A quantum dot of 17 unit cubes in two layers

Layer 1:
· A B ·
C D E ·
F G H ·

Layer 2:
· · I ·
J K L M
N O P Q

Layers are stacked along z, with x to the right and y up the page. Bound the lowest eigenvalue λ of the continuum −∇² in the union of A to Q, with ψ = 0 on its surface. Where is the coarse lower bound's slack?

Bounds are rounded outwards (lower ones down, upper ones up). Gaps come from the printed bounds.

Enlarging the dot lowers λ, so the enclosing 4×3×2 box gives λ ≥ π²(1/16 + 1/9 + 1/4) ≥ 4.180. The ball of the same volume 17, with a radius just under 1.5951, lies lower too (Faber–Krahn), so λ ≥ π²/1.5951² ≥ 3.879. Along a wall-to-wall chord of length ℓ, the kinetic energy is at least π²/ℓ² per unit probability. Summed over the axis-parallel chords through a point, 1/ℓ² is 1/16 + 1/9 + 1/4 = 61/144 in L and P; 1/9 + 1/9 + 1/4 = 17/36 in D, E, G and H; 1/16 + 1/4 + 1/4 = 9/16 in J, K, N and O; 1/9 + 1/4 + 1/4 = 11/18 in B, C and F; 1/16 + 1/4 + 1 = 21/16 in M and Q; 1/9 + 1/4 + 1 = 49/36 in A and I. So λ ≥ 61π²/144 ≥ 4.180.

A plane section, which costs at least its own lowest level (certified separately), can replace two of the chords. Each cube then pays for its section and for the chord normal to it.

normal | sections and their lower bounds | a cheapest cube | λ ≥
x | BEHILP 3.56; ADGKO 4.69; CFJN 4.93; MQ 12.33 | L: 3.56 + π²/16 | 4.17
y | CDEJKLM, FGHNOPQ 3.49; ABI 9.58 | D: 3.49 + π²/9 | 4.58
z | ABCDEFGH 2.72; IJKLMNOPQ 2.88 | B: 2.72 + π²/4 | 5.18

The inscribed 3×2×2 box CDEFGHJKLNOP gives λ ≤ 11π²/18 ≤ 6.032. A better trial state mixes the normalized ground states of four boxes, each extended by zero: u₁ on CDEFGHJKLNOP (3×2×2, level 6.032), u₂ on JKLMNOPQ (4×2×1, level 12.96), u₃ on ABDEGH (2×3×1, level 13.44) and u₄ on BEHILP (1×3×2, level 13.44). Where they overlap, (∫uᵢuⱼ, ∫∇uᵢ·∇uⱼ) is (0.534, 2.97) for u₁u₂; (0.394, 1.84) for u₁u₃; (0.290, 1.36) for u₁u₄; (0.281, 1.18) for u₂u₄; (0.360, 2.18) for u₃u₄. These are rounded to the safe side, and ψ = 50u₁ + 2u₂ + 3u₃ + 3u₄ has ∫ψ² ≥ 2843.852 and ∫|∇ψ|² ≤ 16981.16, so λ ≤ 5.972.

Hersch's method gives each shared face its own number p, and adds p∫ψ² over that face to the energy on one side and −p∫ψ² on the other, which changes nothing in total. Each cube then separates into intervals with these Robin coefficients at their ends (∞ at walls), and λ is at least the lowest cube's level. The table gives each interval's two coefficients and its ground state, with rounded constants and coordinates measured within the cube, and adds up the exact levels, each rounded down.

cube | x ends: ground state | y | z | level ≥
A | (∞, −0.3): sin(1.35x) | (−2.5, ∞): sinh(2.46(1−y)) | (∞, ∞): sin(πz) | 1.82 − 6.08 + 9.86 = 5.60
B | (0.3, ∞): sin(1.74(1−x)) | (−1.4, ∞): sinh(1.14(1−y)) | (∞, 0.8): sin(1.96z) | 3.03 − 1.31 + 3.83 = 5.55
C | (∞, −1): x | (0.2, ∞): sin(1.69(1−y)) | (∞, 0.1): sin(1.63z) | 2.85 + 2.66 = 5.51
D | (1, 0.2): cos(0.990x − 0.79) | (0.1, 2.5): sin(1.20(1−y) + 0.45) | (∞, 0.3): sin(1.74z) | 0.97 + 1.45 + 3.03 = 5.45
E | (−0.2, ∞): sin(1.43(1−x)) | (0.2, 1.4): cos(1.09y − 0.18) | (∞, −0.1): sin(1.50z) | 2.05 + 1.18 + 2.26 = 5.49
F | (∞, −0.7): sin(0.921x) | (∞, −0.2): sin(1.43y) | (∞, 0.1): sin(1.63z) | 0.84 + 2.05 + 2.66 = 5.55
G | (0.7, 0.4): cos(0.995x − 0.61) | (∞, −0.1): sin(1.50y) | (∞, −0.1): sin(1.50z) | 0.99 + 2.26 + 2.26 = 5.51
H | (−0.4, ∞): sin(1.26(1−x)) | (∞, −0.2): sin(1.43y) | (∞, −0.3): sin(1.35z) | 1.59 + 2.05 + 1.82 = 5.46
I | (∞, ∞): sin(πx) | (−2.2, ∞): sinh(2.14(1−y)) | (−0.8, ∞): sin(0.759(1−z)) | 9.86 − 4.58 + 0.57 = 5.85
J | (∞, −0.7): sin(0.921x) | (0, ∞): cos(πy/2) | (−0.1, ∞): sin(1.50(1−z)) | 0.84 + 2.46 + 2.26 = 5.56
K | (0.7, 0.1): cos(0.825x − 0.70) | (0.3, ∞): sin(1.74(1−y)) | (−0.3, ∞): sin(1.35(1−z)) | 0.67 + 3.03 + 1.82 = 5.52
L | (−0.1, 2.8): sin(1.10(1−x) + 0.38) | (0.3, 2.2): sin(1.28(1−y) + 0.53) | (0.1, ∞): sin(1.63(1−z)) | 1.22 + 1.62 + 2.66 = 5.50
M | (−2.8, ∞): sinh(2.78(1−x)) | (0.5, ∞): sin(1.84(1−y)) | (∞, ∞): sin(πz) | −7.72 + 3.37 + 9.86 = 5.51
N | (∞, −0.7): sin(0.921x) | (∞, 0): sin(πy/2) | (−0.1, ∞): sin(1.50(1−z)) | 0.84 + 2.46 + 2.26 = 5.56
O | (0.7, 0.4): cos(0.995x − 0.61) | (∞, −0.3): sin(1.35y) | (0.1, ∞): sin(1.63(1−z)) | 0.99 + 1.82 + 2.66 = 5.47
P | (−0.4, 2.4): sin(0.783(1−x) + 0.32) | (∞, −0.3): sin(1.35y) | (0.3, ∞): sin(1.74(1−z)) | 0.61 + 1.82 + 3.03 = 5.46
Q | (−2.4, ∞): sinh(2.36(1−x)) | (∞, −0.5): sin(1.17y) | (∞, ∞): sin(πz) | −5.56 + 1.35 + 9.86 = 5.65

Hence λ ≥ 5.45, set by D, which beats the planes' 5.18. Subdividing tightens this. Each row below uses the optimal p on its grid for the lower bound, and Rayleigh–Ritz with piecewise triquadratic functions for the upper one. Graded parts grow as 1:3:5 from both ends.

parts per side | numbers p | functions | lower | upper | gap/upper | time
1 | 28 | 61 | 5.51 | 5.80 | 5.0% | 10 ms
2 equal | 316 | 755 | 5.58 | 5.74 | 2.8% | 90 ms
4 equal | 2896 | 7303 | 5.648 | 5.716 | 1.2% | 1.3 s
4 graded | 2896 | 7303 | 5.666 | 5.712 | 0.81% | 1.3 s
6 graded | 10188 | 26171 | 5.685 | 5.709 | 0.42% | 11 s

With undivided cubes, the best p makes all 17 levels equal, and their Lagrange multipliers act as probabilities. On the best trial state the 17 inequalities have a total slack of 5.709 − 5.51 ≈ 0.20. The shares, uncertified, are:

cube | multiplier | trial probability | slack
D | 17.5% | 16.7% | 34.0%
K | 13.9% | 14.5% | 6.1%
G | 11.3% | 12.9% | 0.2%
O | 11.5% | 12.7% | 0.6%
L | 9.9% | 8.1% | 25.9%
E | 9.0% | 7.9% | 8.8%
P | 5.8% | 5.8% | 7.5%
H | 4.7% | 5.1% | 1.1%
C | 3.5% | 3.9% | 1.0%
J | 3.3% | 3.7% | 0.1%
F | 3.1% | 3.6% | 0.1%
N | 3.1% | 3.5% | <0.1%
B | 1.2% | 0.6% | 4.2%
A | 0.9% | 0.4% | 5.4%
I | 0.6% | 0.3% | 2.5%
M | 0.4% | 0.2% | 1.6%
Q | 0.3% | 0.1% | 0.9%